Freezing one spin at a time: a lower bound for a 10-site piece of the triangular lattice in the Hubbard model

The sites, with one orbital each, lie on a triangular grid:

   1
 2   3   4   5
   6       7   8   9
                10

The 14 nearest-neighbour bonds are 1–2–3–4–5, 7–8–9–10, 1–3, 2–6, 3–6, 4–7, 5–7, 5–8 and 8–10. The Hamiltonian is H = −Σ tᵢⱼhᵢⱼ + U Σ nᵢ↑nᵢ↓, where hᵢⱼ = Σσ (c†ᵢσ cⱼσ + h.c.) hops along a bond. The hopping tᵢⱼ is 0.5 on 9–10, and 1 on the other bonds, with U = 1.

We bound E₀, the lowest energy of this finite lattice model with 10 electrons, from below using only 10×10 matrices.

Bounds are rounded outwards (lower ones down, upper ones up), unless marked “about”. Gaps and percentages come from the printed numbers.

The one-electron levels are −2.949, −2.519, −1.251, 0, 0.254, 0.500, 1, 1.258, 1.601 and 2.106, so 10 free electrons close a shell below a gap of 0.246. Minimizing the one-body part and the interaction separately gives about −12.93. From above, the best determinant found, which breaks spin symmetry with |n↑ − n↓| up to 0.34, gives −10.281 and a Lanczos vector of spin 0 over 63,504 determinants gives E₀ ≤ −10.447, a correlation energy of 0.166.

Every multiplet has a state with five electrons of each spin. Write H = H↑ + H↓, where H↑ has the up spins' one-body terms and half of the interaction. The down electrons don't move in H↑ (a Falicov–Kimball model), so its minimum is found by freezing them on five sites, raising those by 0.5, and filling the lowest five levels. H↓ has the same minimum. There are 252 patterns, in 96 symmetry classes, and all were bounded in interval arithmetic in <0.01 s. These are the lowest eight and the highest two. A bond is cut if just one of its ends holds a frozen electron.

frozen on | equivalent patterns | bonds cut | moving electrons there | energy ≥
{2, 3, 5, 7, 9} | 2 | 11 | 1.60 | −5.5539
{2, 5, 7, 8, 9} | 2 | 7 | 1.73 | −5.5262
{2, 5, 7, 9, 10} | 1 | 9 | 1.80 | −5.5224
{2, 3, 5, 8, 9} | 4 | 10 | 1.70 | −5.5121
{2, 3, 5, 9, 10} | 2 | 10 | 1.76 | −5.5076
{2, 5, 8, 9, 10} | 2 | 6 | 1.82 | −5.4970
{3, 5, 7, 8, 9} | 2 | 8 | 1.80 | −5.4946
{3, 5, 7, 9, 10} | 1 | 10 | 1.89 | −5.4874
{1, 2, 4, 6, 8} | 1 | 10 | 2.22 | −5.0526
{1, 3, 4, 6, 8} | 1 | 9 | 2.26 | −5.0368

With {2, 3, 5, 7, 9} frozen, the filled levels are −2.678, −2.246, −1.071, 0 and 0.441, and the next is 0.804. No pattern cuts more than its 11 bonds. Before rounding, the filled levels add up to the table's first energy, so E₀ ≥ 2×(−5.5539) = −11.1078. That closes 73% of the distance from −12.93 to the upper bound and leaves 398% of the correlation energy.

Nothing yet makes the frozen and the moving electrons share one density, as the two spins do at Sᶻ = 0 in any multiplet. Adding Σ wᵢ(nᵢ↑ − nᵢ↓) to H↑ and subtracting it from H↓ leaves H unchanged, and keeps the halves mirror images. A moving electron now pays wᵢ and a frozen one −wᵢ. The table gives mean densities per spin and site for the pattern above, each rounded on its own, and tuned values of w, with w₁ = 0.

equivalent sites | frozen | moving | trial state | w
1, 6 | 0 | 0.74 | 0.69 | 0
2 | 1 | 0.33 | 0.48 | −0.13
3 | 1 | 0.38 | 0.50 | −0.11
4 | 0 | 0.71 | 0.63 | −0.05
5, 7 | 1 | 0.34 | 0.38 | −0.17
8 | 0 | 0.54 | 0.46 | −0.11
9, 10 | 1/2 | 0.45 | 0.40 | −0.11

lowest patterns now | bonds cut | filled levels' sum ≥ | Σw over the pattern | energy ≥
{1, 4, 8, 9, 10} | 7 | −5.6725 | −0.38 | −5.2925
{1, 4, 5, 6, 8} | 10 | −5.6218 | −0.33 | −5.2918
{1, 5, 8, 9, 10} | 5 | −5.7914 | −0.5 | −5.2914
{1, 4, 5, 9, 10} | 8 | −5.7313 | −0.44 | −5.2913
{1, 3, 5, 6, 8} | 9 | −5.6811 | −0.39 | −5.2911
{1, 3, 5, 8, 9} | 9 | −5.7880 | −0.5 | −5.2880

So E₀ ≥ 2×(−5.2925) = −10.5850, and the gap shrinks by 79%, to 83% of the correlation energy. For other U and electron numbers N the same steps give:

U | N | a lowest pattern at w = 0 | bonds cut | E₀ ≥ | with tuned w | E₀ ≤ (determinant)
−4 | 10 | {1, 4, 6, 8, 9} | 11 | −27.469 | −26.952 | −25.409
0.5 | 10 | {2, 5, 7, 9, 10} | 9 | −11.968 | −11.668 | −11.597
2 | 10 | {2, 3, 5, 7, 9} | 11 | −9.663 | −9.001 | −7.931
4 | 10 | {2, 3, 5, 7, 9} | 11 | −7.469 | −6.812 | −4.938
8 | 10 | {2, 3, 5, 7, 9} | 11 | −4.821 | −4.365 | −2.682
16 | 10 | {2, 3, 5, 7, 9} | 11 | −2.621 | −2.453 | −1.367
1 | 4 | {9, 10} | 2 | −10.841 | −10.524 | −10.463
1 | 6 | {1, 6, 9} | 6 | −12.841 | −12.605 | −12.496
1 | 8 | {2, 5, 9, 10} | 8 | −12.333 | −12.068 | −11.743
1 | 12 | {1, 2, 3, 5, 7, 8} | 7 | −9.204 | −8.384 | −8.034
1 | 14 | {1, 2, 3, 4, 5, 6, 8} | 5 | −5.640 | −5.083 | −4.849
1 | 16 | {1, 3, 4, 5, 6, 7, 8, 9} | 5 | −1.298 | −1.031 | −0.901